One electron on the bare nuclei of C₃H₅NO (SMILES C=CC(N)=O)

The 10 nuclei of C₃H₅NO are fixed by this idealized Z-matrix, in bohr and degrees:
C1
C2 C1 2.55
C3 C2 2.8 C1 120
N4 C3 2.55 C2 114 C1 180
O5 C3 2.3 C2 124 C1 0
H6 C1 2.05 C2 121 C3 0
H7 C1 2.05 C2 121 C3 180
H8 C2 2.05 C1 121 H6 180
H9 N4 1.9 C3 117 C2 180
H10 N4 1.9 C3 124 C2 0
One nonrelativistic electron in ℝ³ has H = −½Δ − Σ Zᵢ/rᵢ in atomic units. We enclose the deepest levels of this ion, C₃H₅NO³⁷⁺.

Bounds are rounded outwards (lower ones down, upper ones up). Percentages come from the printed numbers.

Near a nucleus Z, the other 9 attract by Φ + U₁ + U₂ + …, where the multipole Uₗ has the angular mean square (Mₗrˡ)²/(2l+1), so M₁ is the field. Its 1s level should be near e = −Z²/2 − Φ. Distances are shown rounded, but all sums use them unrounded.
C1: Φ = 6/2.55 + 6/4.63 + 7/6.84 + 8/5.37 + 2×1/2.05 + 1/4.01 + 1/8.40 + 1/7.39 ≈ 7.641, so e ≈ −25.641. The fields, 0.92 from C2, 0.28 from C3, 0.28 from O5, 0.24 from H6 and 5 more, combine to M₁ = 1.36; M₂ = 0.459 and M₃ = 0.207.
C2: Φ = 6/2.55 + 6/2.8 + 7/4.49 + 8/4.51 + 2×1/4.01 + 1/2.05 + 1/6.23 + 1/4.85 ≈ 9.182, so e ≈ −27.182. The fields, 0.92 from C1, 0.77 from C3, 0.39 from O5, 0.35 from N4 and 5 more, combine to M₁ = 1.05; M₂ = 0.534 and M₃ = 0.243.
C3: Φ = 6/4.63 + 6/2.8 + 7/2.55 + 8/2.3 + 1/5.05 + 1/6.52 + 1/4.20 + 1/3.81 + 1/3.94 ≈ 10.767, so e ≈ −28.767. The fields, 1.5 from O5, 1.1 from N4, 0.77 from C2, 0.28 from C1 and 5 more, combine to M₁ = 0.385; M₂ = 0.787 and M₃ = 0.445.
N4: Φ = 6/6.84 + 6/4.49 + 6/2.55 + 8/4.24 + 1/7.55 + 1/8.50 + 1/4.86 + 2×1/1.9 ≈ 7.961, so e ≈ −32.461. The fields, 0.92 from C3, 0.44 from O5, 0.30 from C2, 0.28 from H9 and 5 more, combine to M₁ = 1.45; M₂ = 0.508 and M₃ = 0.240.
O5: Φ = 6/5.37 + 6/4.51 + 6/2.3 + 7/4.24 + 1/4.84 + 1/7.42 + 1/6.28 + 1/4.64 + 1/5.98 ≈ 7.589, so e ≈ −39.589. The fields, 1.1 from C3, 0.39 from N4, 0.30 from C2, 0.21 from C1 and 5 more, combine to M₁ = 1.93; M₂ = 0.592 and M₃ = 0.223.

Cutting space into disjoint balls and their exterior, with Neumann conditions, lowers every level. For a nucleus alone in a ball of radius d, the slopes of hydrogen's regular s and p solutions at Zd give floors, in units of Z²: O (d = 1) has its first two levels above −0.501×64 and −0.159×64; N (d = 0.8) has its first two levels above −0.503×49 and −0.181×49; C (d = 0.8) has its first two levels above −0.509×36 and −0.193×36; H (d = 0.6) has no level under −2.557. In C3's ball the others attract by at most Σ Z/(distance − 0.8) ≈ 6/3.83 + 6/2 + 7/1.75 + 8/1.5 + 1/4.25 + 1/5.72 + 1/3.40 + 1/3.01 + 1/3.14, which rounds up to 15.3. The exterior's potential is harmonic, so it is lowest on some ball's surface. For each ball, here are that attraction, the floors under its first two levels, and the floor under the potential on its surface.
ball | others | first | second | surface
C1 | 10.1 | −28.5 | −17.1 | −17.6
C2 | 12.4 | −30.8 | −19.4 | −19.9
C3 | 15.3 | −33.7 | −22.3 | −22.8
N4 | 10.8 | −35.5 | −19.7 | −19.6
O5 | 11.0 | −43.1 | −21.2 | −19.0
H9 (the worst H) | 11.9 | −14.5 | – | −13.6
So at most 5 levels lie under ρ = −22.8, set by C3's surface, and the ground energy is at least −43.1, against −722 for the united atom.

With that count, Temple's lower bound lies about σ²/(−22.8 − e) under the energy of a trial function with variance σ². A plain 1s has σ² ≈ M₁²/Z² + 9M₂²/2Z⁴ + 45M₃²/Z⁶. The factor 1 + Σ Uₗ(1/(lZ²) + r/((l+1)Z)), over l ≤ L, cancels those multipoles and gains about 9M₁²/4Z⁴ + 15M₂²/2Z⁶ + 525M₃²/8Z⁸.
C1: σ² ≈ 1.36²/36 + 0.459²/288 + 0.207²/1037 ≈ 0.052, and with every remainder bounded it is at most 0.053, costing 0.053/2.84 = 0.019. Polarizing gains 0.0032 + 3.4×10⁻⁵ + 1.7×10⁻⁶, and leaves σ² ≤ 0.0013, 0.00018, 0.00012 for L = 1, 2, 3.
C2: σ² ≈ 1.05²/36 + 0.534²/288 + 0.243²/1037 ≈ 0.032, and with every remainder bounded it is at most 0.032, costing 0.032/4.38 = 0.0073. Polarizing gains 0.0019 + 4.6×10⁻⁵ + 2.3×10⁻⁶, and leaves σ² ≤ 0.0012, 0.00012, 4.3×10⁻⁵ for L = 1, 2, 3.
C3: σ² ≈ 0.385²/36 + 0.787²/288 + 0.445²/1037 ≈ 0.0065, and with every remainder bounded it is at most 0.0067, costing 0.0067/5.97 = 0.0011. Polarizing gains 0.00026 + 0.00010 + 7.7×10⁻⁶, and leaves σ² ≤ 0.0026, 0.00027, 3.4×10⁻⁵ for L = 1, 2, 3.
N4: σ² ≈ 1.45²/49 + 0.508²/534 + 0.240²/2614 ≈ 0.043, and with every remainder bounded it is at most 0.044, costing 0.044/9.66 = 0.0046. Polarizing gains 0.0020 + 1.6×10⁻⁵ + 6.6×10⁻⁷, and leaves σ² ≤ 0.00071, 6.9×10⁻⁵, 3.9×10⁻⁵ for L = 1, 2, 3.
O5: σ² ≈ 1.93²/64 + 0.592²/910 + 0.223²/5825 ≈ 0.059, and with every remainder bounded it is at most 0.059, costing 0.059/16.8 = 0.0035. Polarizing gains 0.0020 + 1.0×10⁻⁵ + 1.9×10⁻⁷, and leaves σ² ≤ 0.00058, 4.7×10⁻⁵, 3.5×10⁻⁵ for L = 1, 2, 3.

Lehmann's method treats the 5 functions together: if (H−λ)(H−ρ) is negative on the span of m of them, m levels lie between λ and ρ. Terms between sites are bounded by Cauchy–Schwarz. This and Ritz's upper bounds take 0.6 s of interval arithmetic. The table has each level's enclosure without polarization, its widths before rounding as L grows, and the best enclosure.
level | near | L=0 | widths at L=1, 2, 3 | best | width/Φ
1 | O5 | [−39.5930, −39.5894] | 3×10⁻⁵, 3×10⁻⁶, 2×10⁻⁶ | [−39.591469, −39.591466] | 4×10⁻⁵%
2 | N4 | [−32.4655, −32.4609] | 7×10⁻⁵, 7×10⁻⁶, 4×10⁻⁶ | [−32.462919, −32.462915] | 5×10⁻⁵%
3 | C3 | [−28.7678, −28.7666] | 0.0004, 5×10⁻⁵, 7×10⁻⁶ | [−28.766996, −28.766987] | 8×10⁻⁵%
4 | C2 | [−27.1897, −27.1824] | 0.0003, 3×10⁻⁵, 1×10⁻⁵ | [−27.184397, −27.184386] | 0.0001%
5 | C1 | [−25.660, −25.640] | 0.0004, 6×10⁻⁵, 4×10⁻⁵ | [−25.64381, −25.64376] | 0.0007%

The C levels spread over at least 3.12, from C3 up to C1. To more digits C1's e is in [−25.6405023, −25.6405022], so level 5 lies between 0.00325 and 0.00331 below it. The balls' −43.1 was 8.9% too low.